H₂⁺ at a bond length of 1 in a spheroidal cavity: a short moment bootstrap, with its complete proof

An electron moves around two fixed nuclei on the z axis: A, of charge 1, at z = −0.5, and B, of charge 1, at z = 0.5. Its distances are a from A and b from B. A hard wall confines it to a + b ≤ 5. E is the ground-state energy. In atomic units, without the constant Coulomb energy between A and B,
  H = −∇²/2 + V, with V = −1/a − 1/b.
A large variational calculation gives a computed E, which guides the searches but is not used in the proofs. The task is to bound E from both sides without a basis set, by a proof that can be checked by hand.

The configurations are |a − b| ≤ 1 ≤ a + b ≤ 5. Let c = (a² + b² − 1)/(2ab), the cosine of the angle between the directions to A and B. The lowest state is unique and has no nodes, so it is a function of a and b that is symmetric in a and b. With Δ = ∇²,
  |∇a|² = 1, |∇b|² = 1, ∇a·∇b = c, Δa = 2/a, Δb = 2/b.

Let ψ be the lowest state, ⟨X⟩ the mean of X with weight |ψ|², and g = ∇ ln ψ. For any function f, ⟨f(H − E)⟩ = 0, which after integrating by parts reads
  ⟨f|g|²/2 + f(V − E) − Δf/4⟩ = 0.
For any vector field Y, integrating by parts gives
  ⟨Y·g + div Y/2⟩ = 0,
where div(h∇v) = ∇h·∇v + hΔv. Here Y and ∇f must stay bounded near the charges, have no jumps, and grow at most like a power, so that no boundary term is left. The bootstrap keeps a few of these identities, forgets that they come from a wave function, and allows any probability distribution of the configuration and of g that satisfies them. The bound is the lowest energy of any allowed distribution. An identity that this distribution already satisfies can't improve it alone. One that it violates may not either, if other distributions tie with it. To prove a bound, add the identities with multipliers, so that f and Y become sums. Completing the square in g gives
  ⟨f(V − E) − Δf/4 + div Y/2 − |Y|²/(2f)⟩ ≤ 0, provided that f ≥ 0.
So if the function in these brackets is nowhere negative with E₀ in place of E, then (E − E₀)⟨f⟩ ≥ 0, and E ≥ E₀. “Proved” means that this was verified rigorously for all configurations by Bernstein subdivision. Proved bounds are rounded outwards. Limits are for ε → 0⁺, and a vanishing probability can still add to a mean that is large there. The distributions are rounded, so they meet even the kept identities only to within about 3% of their terms.

Each round scans a list of 10 simple identities for single additions, taking each f with its matching Y. It also looks for groups, by adding all the identities up to some degree and, if they gain, dropping the least useful in turn. It sets aside additions that gain too little, are numerically doubtful, or would make more than 8 identities in all. Of the rest it keeps the one with the largest estimate of ln(old gap/new gap)/(n + 1), even if another has a better bound. Here n is the number of identities added, and the gap is to the computed E. Any other additions shown are picked afterwards, and only if their bounds are worse and don't nearly tie. The tests on the distributions also come afterwards, and play no part in the choice.

Start with (1) and (2):
  (1) f = 1: ⟨|g|²⟩/2 − ⟨1/a⟩ − ⟨1/b⟩ − E = 0.
  (2) Y = ∇a + ∇b: ⟨∇a·g⟩ + ⟨∇b·g⟩ + ⟨1/a⟩ + ⟨1/b⟩ = 0.
With f = 1 and Y = ∇a + ∇b, E ≥ −2 is proved.
The allowed distribution with the lowest energy is about this one (computed), which no wave function has:
  probability 1 at a = 3, b = 2 (at the wall, on the axis, on the side of B), with g = −∇a − ∇b
  probability 3.2ε at a = 1 + ε, b = ε (at B), with g = −∇a − ∇b

Round 1. Some of the candidate identities, tested on this distribution with E = −2:
  (3) Y = a∇a + b∇b: ⟨a∇a·g⟩ + ⟨b∇b·g⟩ + 3 = 0.
    Here the left side is −6.00 − 4.00 + 3.00 ≈ −7.00.
  (4) f = ab: ⟨ab|g|²⟩/2 − ⟨a/b⟩/2 − ⟨b/a⟩/2 − ⟨a⟩ − ⟨b⟩ − ⟨c⟩/2 − E⟨ab⟩ = 0.
    Here the left side is 12.0 − 2.4 − 0.3 − 3.0 − 2.0 − 0.5 + 12.0 ≈ 15.8.
  (5) Y = ab∇a + ab∇b: ⟨ab∇a·g⟩ + ⟨ab∇b·g⟩ + ⟨a(3 + c)⟩/2 + ⟨b(3 + c)⟩/2 = 0.
    Here the left side is −12.0 − 12.0 + 6.0 + 4.0 ≈ −14.0.
  (6) Y = a∇b + b∇a: ⟨b∇a·g⟩ + ⟨a∇b·g⟩ + ⟨a/b⟩ + ⟨b/a⟩ + ⟨c⟩ = 0.
    Here the left side is −4.00 − 6.00 + 4.70 + 0.67 + 1.00 ≈ −3.63.
Adding identities to those kept so far would give (computed):
  (3): E ≥ −1.96
  (4) and (5): E ≥ −1.96
  (6): no gain (meaning under about 1% of what is left to gain)
  (3) and (6): E ≥ −1.47
Keep (3) and (6). The optimum is near f = 1 and Y = (0.766 − 0.237a + 0.266b)∇a + (0.766 + 0.266a − 0.237b)∇b.
One more round was tried, but did not end in a better proved bound. The best bound proved along the way, by Bernstein subdivision, is E ≥ −1.473, with f = 1 and Y = (0.764 − 0.24a + 0.27b)∇a + (0.764 + 0.27a − 0.24b)∇b.

For a short proof, settle for E₀ = −1.48. Try larger and larger scales for the multipliers, rounding them to whole numbers one at a time and optimizing the rest again. The shortest proof found has f = 100 and Y = (76 − 24a + 27b)∇a + (76 + 27a − 24b)∇b. Then
  Δf = 0
  div Y = 152/a + 152/b − 144 + 54a/b + 54b/a + 54c
  |Y|² = (76 − 24a + 27b)² + (76 + 27a − 24b)² + 2c(76 + 27a − 24b)(76 − 24a + 27b)
  U = f(V − E₀) − Δf/4 + div Y/2 = −24/a − 24/b + 76 + 27a/b + 27b/a + 27c
No term of f is negative, so it remains to show that 2fU ≥ |Y|². Multiply by D = ab, which is positive:
  2DU = −27 − 48a − 48b + 81a² + 152ab + 81b²
  D|Y|² = −5776 − 228a − 228b + 6424a² + 10247ab + 6424b² + 228a³ + 684a²b + 684ab² + 228b³ − 648a⁴ + 2610a³b − 3888a²b² + 2610ab³ − 648b⁴
  N = D(2fU − |Y|²) = 3076 − 4572a − 4572b + 1676a² + 4953ab + 1676b² − 228a³ − 684a²b − 684ab² − 228b³ + 648a⁴ − 2610a³b + 3888a²b² − 2610ab³ + 648b⁴
N/(Df²) is lowest near a = 1, b = 0.48, so try simple squares, including some that are small there, along with factors that can't be negative in any configuration, and choose among them by linear programming:
  N = 72(1 − 3a² + 6ab − 3b²)² + (268 + 5a + 5b)(3 − 2a − 2b)²(5 − a − b)/4 + 30(b − a)² + (11 + 17a + 18b + 2ab + 2a²b + 2ab²)(−1 + a + b) + 3a/4 + 7b/4 + 13a²/4 + ab/2 + 9b²/4 + 5a⁴ + 26a²b² + 5b⁴
In the final forms, every term is a product of squares and of factors that are nonnegative in the allowed ranges, so N ≥ 0 everywhere, and E ≥ −1.48.

For an upper bound, try ψ = P, with P equal to (5 − a − b) times a polynomial. With the parameters optimized (computed), a constant polynomial gives −1.0547.
For one more term in it, eight candidates are tried. The best, and a few of those that do clearly worse, would give:
  a⁴ + b⁴: −1.1658
  (a + b)²: −1.2612
  a + b: −1.3304
  a² + b²: −1.2574
  a³ + b³: −1.2039
Keep a + b.
The other seven are tried for the next term, and are listed in the same way:
  (a − b)²: −1.3345
  (a − b)⁴: −1.3336
  a² + b²: −1.3885
Keep a² + b².

Take S = 0 and P = (24 − 9a − 9b + 2a² + 2b²)(5 − a − b). By the variational principle E ≤ ⟨WP² + |∇P|²/2⟩/⟨P²⟩, where ⟨X⟩ is now the mean of X over the allowed region. Here
  W = V + ΔS/2 − |∇S|²/2 = −1/a − 1/b
  P² = 14400 − 16560a − 16560b + 9321a² + 13842ab + 9321b² − 3102a³ − 5586a²b − 5586ab² − 3102b³ + 637a⁴ + 1236a³b + 1598a²b² + 1236ab³ + 637b⁴ − 76a⁵ − 148a⁴b − 224a³b² − 224a²b³ − 148ab⁴ − 76b⁵ + 4a⁶ + 8a⁵b + 12a⁴b² + 16a³b³ + 12a²b⁴ + 8ab⁵ + 4b⁶
  |∇P|²/2 = 4761(1 + c) − 3864a(1 + c) − 3864b(1 + c) + 4a²(359 + 309c) + 80ab(24 + 29c) + 4b²(359 + 309c) − 8a³(33 + 23c) − 8a²b(51 + 61c) − 8ab²(51 + 61c) − 8b³(33 + 23c) + 4a⁴(5 + 3c) + 32a³b(1 + c) + 8a²b²(5 + 7c) + 32ab³(1 + c) + 4b⁴(5 + 3c)
Put a = 0.5(λ + μ) and b = 0.5(λ − μ). The volume element is proportional to λ² − μ², with μ from −1 to 1 and λ from 1 to 5. Every integrand is then a polynomial.
With the exact means, ⟨P²⟩ ≈ 174.620 and ⟨WP² + |∇P|²/2⟩ ≈ −242.441, which proves E ≤ −1.3883.

Together, −1.48 ≤ E ≤ −1.3883, a window of 0.0917.